Ground-state positivity for the XY model on a graph of five sites and five bonds

Each site has a spin ½ with Pauli matrices X, Y, Z, and a string is a product of these. Without a trial state, bound ⟨O⟩ from below in every ground state, for
  (a) H = 2X₁X₂ − X₁X₃ − X₂X₃ + 2X₃X₄ − X₄X₅ − 3Y₁Y₂ + Y₁Y₃ + Y₂Y₃ − 3Y₃Y₄ − 3Y₄Y₅
    O = −Y₂Y₃
  (b) H = −X₁X₂ − X₁X₃ − X₂X₃ − 3X₃X₄ − 3X₄X₅ − 2Y₁Y₂ − Y₁Y₃ − Y₂Y₃ − Y₃Y₄ − Y₄Y₅
    O = Y₃Y₄
  (c) H = −X₁X₂ + 2X₁X₃ + 2X₂X₃ + X₃X₄ − X₄X₅ + 2Y₁Y₂ − Y₁Y₃ − Y₂Y₃ − 2Y₃Y₄ + 2Y₄Y₅
    O = X₄X₅
  (d) H = −X₁X₂ − X₁X₃ − X₂X₃ − X₃X₄ − X₄X₅ − 2Y₁Y₂ − 2Y₁Y₃ − 2Y₂Y₃ − 2Y₃Y₄ − 2Y₄Y₅
    O = Y₃Y₄

Lower bounds are rounded down. Percentages come from the rounded numbers as printed.

(a) No operator A can lower a ground state's energy E₀, so ⟨A†[H, A]⟩ = ⟨A†(H − E₀)A⟩ ≥ 0. Write Re for the Hermitian part. Squares have nonnegative means in any state. Take
  A₁ = X₂ − iY₁Z₂
    [H, A₁] = −2Z₁Z₂X₃ + 2Y₁Y₂X₃ + 6iY₁Z₂ − 6X₂ + 2Y₁X₂Y₃ − 2iZ₂Y₃
    Re(A₁†[H, A₁]) = −12 + 12Y₁Y₂ + 4Y₁Y₃ − 4Y₂Y₃ + 2X₁X₃ + 2X₂X₃
  A₂ = X₁X₂ − Z₁Z₂ + iZ₁X₂Y₃
    [H, A₂] = 4Y₁Y₃ − 2iY₁Z₂X₃ − 2iZ₁Y₂X₃ + 2Z₁Z₃ − 4Z₁X₂Z₃X₄ + 2Z₁Z₂ − 2X₁X₂ − 4iX₁Z₂Y₃ − 4iZ₁X₂Y₃
    Re(A₂†[H, A₂]) = −8 − 4X₁X₂ + 2X₁X₃ + 4X₂X₃ − 4X₃X₄ − 8Y₁Y₂ − 10Y₂Y₃ − 10Y₁Y₃ − 4Z₂Z₃
  A₃ = 9 − 4X₁X₃ − 5X₂X₃ − 9Y₁Y₂ + 2Z₂Z₃
    A₃² = 207 − 72X₁X₃ − 90X₂X₃ − 162Y₁Y₂ + 36Z₂Z₃ + 40X₁X₂ + 20Y₂Y₃
Let W = 25Re(A₁†[H, A₁]) + 10Re(A₂†[H, A₂]) + A₃², and compare it with O term by term:
operator | coefficient in W | in 180·O
Y₂Y₃ | 25·(−4) + 10·(−10) + 20 = −180 | −180
Y₁Y₂ | 25·12 + 10·(−8) − 162 = 58 | 0
Y₁Y₃ | 25·4 + 10·(−10) = 0 | 0
X₁X₃ | 25·2 + 10·2 − 72 = −2 | 0
X₂X₃ | 25·2 + 10·4 − 90 = 0 | 0
X₁X₂ | 10·(−4) + 40 = 0 | 0
X₃X₄ | 10·(−4) = −40 | 0
Z₂Z₃ | 10·(−4) + 36 = −4 | 0
1 | 25·(−12) + 10·(−8) + 207 = −173 | 0
So 180·O = W + 173 − 58Y₁Y₂ + 2X₁X₃ + 40X₃X₄ + 4Z₂Z₃. As ⟨W⟩ ≥ 0 and no string's mean exceeds 1 in size, ⟨O⟩ ≥ (173 − 58 − 2 − 40 − 4)/180 = 23/60 ≥ 0.3833.

Numerically (uncertified) the least mean is 0.641, of which the bound proves 60%.

(b) Take
  A₁ = 6X₄X₅ − iY₃Z₄X₅
    [H, A₁] = −2X₁Z₃Z₄X₅ − 2X₂Z₃Z₄X₅ + 6Y₃Y₄ + 12iY₃Z₄X₅ − 2X₄X₅
    Re(A₁†[H, A₁]) = −24 + 2X₁X₃ + 2X₂X₃ + 6X₄X₅ + 74Y₃Y₄
Let W = 13Re(A₁†[H, A₁]):
operator | in W | in 962·O
Y₃Y₄ | 13·74 = 962 | 962
X₁X₃ | 13·2 = 26 | 0
X₂X₃ | 13·2 = 26 | 0
X₄X₅ | 13·6 = 78 | 0
1 | 13·(−24) = −312 | 0
So 962·O = W + 312 − 26X₁X₃ − 26X₂X₃ − 78X₄X₅. Thus ⟨O⟩ ≥ (312 − 26 − 26 − 78)/962 = 7/37 ≥ 0.1891.

Numerically the least mean is 0.256, of which the bound proves 74%.

(c) Take
  A₁ = 7Y₅ + 3iX₄Z₅
    [H, A₁] = −14iX₄Z₅ − 6Y₅ − 12Y₃Z₄Z₅
    Re(A₁†[H, A₁]) = −84 + 116X₄X₅ + 36Y₃Y₄
  A₂ = 10Y₄ + 5iZ₄X₅ − 9Y₃
    A₂†A₂ = 206 − 100X₄X₅ − 180Y₃Y₄
Let W = 5Re(A₁†[H, A₁]) + A₂†A₂:
operator | in W | in 480·O
X₄X₅ | 5·116 − 100 = 480 | 480
Y₃Y₄ | 5·36 − 180 = 0 | 0
1 | 5·(−84) + 206 = −214 | 0
So 480·O = W + 214. As ⟨W⟩ ≥ 0, ⟨O⟩ ≥ 107/240 ≥ 0.4458.

Numerically the least mean is 0.748, of which the bound proves 60%.

(d) Take
  A₁ = 7X₄X₅ − 4iY₃Z₄X₅
    [H, A₁] = −8X₁Z₃Z₄X₅ − 8X₂Z₃Z₄X₅ + 8Y₃Y₄ + 28iY₃Z₄X₅ − 16X₄X₅
    Re(A₁†[H, A₁]) = −224 + 32X₁X₃ + 32X₂X₃ + 32X₄X₅ + 260Y₃Y₄
  A₂ = 5 − 8Y₃Y₄ − 2iX₁Z₃Y₄ − 2iX₂Z₃Y₄ − 2iY₃Z₄X₅
    A₂†A₂ = 101 − 80Y₃Y₄ − 32X₁X₃ − 32X₂X₃ − 32X₄X₅ + 8X₁X₂ + 8X₁X₃X₄X₅ + 8X₂X₃X₄X₅
Let W = Re(A₁†[H, A₁]) + A₂†A₂:
operator | in W | in 180·O
Y₃Y₄ | 260 − 80 = 180 | 180
X₁X₃ | 32 − 32 = 0 | 0
X₂X₃ | 32 − 32 = 0 | 0
X₄X₅ | 32 − 32 = 0 | 0
X₁X₂ | 8 | 0
X₁X₃X₄X₅ | 8 | 0
X₂X₃X₄X₅ | 8 | 0
1 | −224 + 101 = −123 | 0
So 180·O = W + 123 − 8X₁X₂ − 8X₁X₃X₄X₅ − 8X₂X₃X₄X₅. Thus ⟨O⟩ ≥ (123 − 8 − 8 − 8)/180 = 0.55.

Numerically the least mean is 0.846, of which the bound proves 65%.